Power iteration with two-sided bounds for Rydberg atoms with blockade on a star with three arms

The bonds ⟨ij⟩ are 1–2, 1–3, 1–4. Each atom is 0 or 1 (excited, at energy δ), and bonded atoms are never both excited. Each allowed flip has amplitude −g. Enclose the lowest eigenvalue E₀ for
  (a) g = 2 on site 1 and 3 elsewhere; δ = −4 on site 1 and 1 elsewhere
  (b) g = 1; δ = −2
  (c) g = 2; δ = −1
  (d) g = 1; δ = −1

Bounds are rounded outwards (lower ones down, upper ones up). Percentages come from the rounded numbers as printed.

(a) No off-diagonal element is positive, so by Perron–Frobenius some ground state is nonnegative and has every symmetry. Up to the site permutations (2 3 4) and (2 3), the amplitudes (with their weights) are ψ₁ on 0000 (1), ψ₂ on 1000 (1), ψ₃ on 0100 (3), ψ₄ on 0110 (3), ψ₅ on 0111 (1). The weight w counts the configurations that share an amplitude. H is symmetric for the squared norm Σ wψ², and ⟨H⟩ = Σ wψ(Hψ)/Σ wψ². On the amplitudes, H acts as
  (Hψ)₁ = −2ψ₂ − 9ψ₃
  (Hψ)₂ = −2ψ₁ − 4ψ₂
  (Hψ)₃ = −3ψ₁ + ψ₃ − 6ψ₄
  (Hψ)₄ = −6ψ₃ + 2ψ₄ − 3ψ₅
  (Hψ)₅ = −9ψ₄ + 3ψ₅

For any positive ψ, E₀ lies between the least and the greatest ratio Hψ/ψ (Collatz–Wielandt), taken entry by entry. A well-chosen constant minus H amplifies the ground state. Apply 4 − H repeatedly, removing common factors. Each row gives valid bounds, rounded outwards, with the first entry that sets each, and the best are kept:
ψ | Hψ | least ratio | greatest ratio
(1, 1, 1, 1, 1) | (−11, −6, −8, −7, −6) | −11.0000 (ψ₁) | −6.0000 (ψ₂)
(15, 10, 12, 11, 10) | (−128, −70, −99, −80, −69) | −8.5334 (ψ₁) | −6.9000 (ψ₅)
(188, 110, 147, 124, 109) | (−1543, −816, −1161, −961, −789) | −8.2075 (ψ₁) | −7.2385 (ψ₅)
The last ψ has ⟨H⟩ = (−290084 − 89760 − 512001 − 357492 − 86001)/(35344 + 12100 + 64827 + 46128 + 11881) ≤ −7.8420.

Hence −8.2075 ≤ E₀ ≤ −7.8420, a gap of 9.5% of the trial energy's depth below the best unsymmetrized configuration (at −4). Numerically (uncertified) E₀ ≈ −7.8517, so the lower bound has 97% of the slack.

(b) Now
  (Hψ)₁ = −ψ₂ − 3ψ₃
  (Hψ)₂ = −ψ₁ − 2ψ₂
  (Hψ)₃ = −ψ₁ − 2ψ₃ − 2ψ₄
  (Hψ)₄ = −2ψ₃ − 4ψ₄ − ψ₅
  (Hψ)₅ = −3ψ₄ − 6ψ₅

Apply −2 − H repeatedly:
ψ | Hψ | least ratio | greatest ratio
(1, 1, 1, 1, 1) | (−4, −3, −5, −7, −9) | −9.0000 (ψ₅) | −3.0000 (ψ₂)
(2, 1, 3, 5, 7) | (−10, −4, −18, −33, −57) | −8.1429 (ψ₅) | −4.0000 (ψ₂)
(6, 2, 12, 23, 43) | (−38, −10, −76, −159, −327) | −7.6047 (ψ₅) | −5.0000 (ψ₂)
(26, 6, 52, 113, 241) | (−162, −38, −356, −797, −1785) | −7.4067 (ψ₅) | −6.2307 (ψ₁)
The last ψ has ⟨H⟩ = −760344/105212 ≤ −7.2267.

Hence −7.4067 ≤ E₀ ≤ −7.2267, a gap of 15% of the trial energy's depth below the best unsymmetrized configuration (at −6). Numerically E₀ ≈ −7.2433, so the lower bound has 91% of the slack.

(c) Now
  (Hψ)₁ = −2ψ₂ − 6ψ₃
  (Hψ)₂ = −2ψ₁ − ψ₂
  (Hψ)₃ = −2ψ₁ − ψ₃ − 4ψ₄
  (Hψ)₄ = −4ψ₃ − 2ψ₄ − 2ψ₅
  (Hψ)₅ = −6ψ₄ − 3ψ₅

Apply −H repeatedly:
ψ | Hψ | least ratio | greatest ratio
(1, 1, 1, 1, 1) | (−8, −3, −7, −8, −9) | −9.0000 (ψ₅) | −3.0000 (ψ₂)
(8, 3, 7, 8, 9) | (−48, −19, −55, −62, −75) | −8.3334 (ψ₅) | −6.0000 (ψ₁)
(48, 19, 55, 62, 75) | (−368, −115, −399, −494, −597) | −7.9678 (ψ₄) | −6.0526 (ψ₂)
(368, 115, 399, 494, 597) | (−2624, −851, −3111, −3778, −4755) | −7.9649 (ψ₅) | −7.1304 (ψ₁)
The last ψ has ⟨H⟩ = −13225095/1714769 ≤ −7.7124.

Hence −7.9649 ≤ E₀ ≤ −7.7124, a gap of 5.4% of the trial energy's depth below the best unsymmetrized configuration (at −3). Numerically E₀ ≈ −7.7199, so the lower bound has 97% of the slack.

(d) Now
  (Hψ)₁ = −ψ₂ − 3ψ₃
  (Hψ)₂ = −ψ₁ − ψ₂
  (Hψ)₃ = −ψ₁ − ψ₃ − 2ψ₄
  (Hψ)₄ = −2ψ₃ − 2ψ₄ − ψ₅
  (Hψ)₅ = −3ψ₄ − 3ψ₅

Apply −H repeatedly:
ψ | Hψ | least ratio | greatest ratio
(1, 1, 1, 1, 1) | (−4, −2, −4, −5, −6) | −6.0000 (ψ₅) | −2.0000 (ψ₂)
(4, 2, 4, 5, 6) | (−14, −6, −18, −24, −33) | −5.5000 (ψ₅) | −3.0000 (ψ₂)
(14, 6, 18, 24, 33) | (−60, −20, −80, −117, −171) | −5.1819 (ψ₅) | −3.3333 (ψ₂)
(60, 20, 80, 117, 171) | (−260, −80, −374, −565, −864) | −5.0527 (ψ₅) | −4.0000 (ψ₂)
(260, 80, 374, 565, 864) | (−1202, −340, −1764, −2742, −4287) | −4.9619 (ψ₅) | −4.2500 (ψ₂)
The last ψ has ⟨H⟩ = −10670586/2197799 ≤ −4.8551.

Hence −4.9619 ≤ E₀ ≤ −4.8551, a gap of 5.8% of the trial energy's depth below the best unsymmetrized configuration (at −3). Numerically E₀ ≈ −4.8599, so the lower bound has 96% of the slack.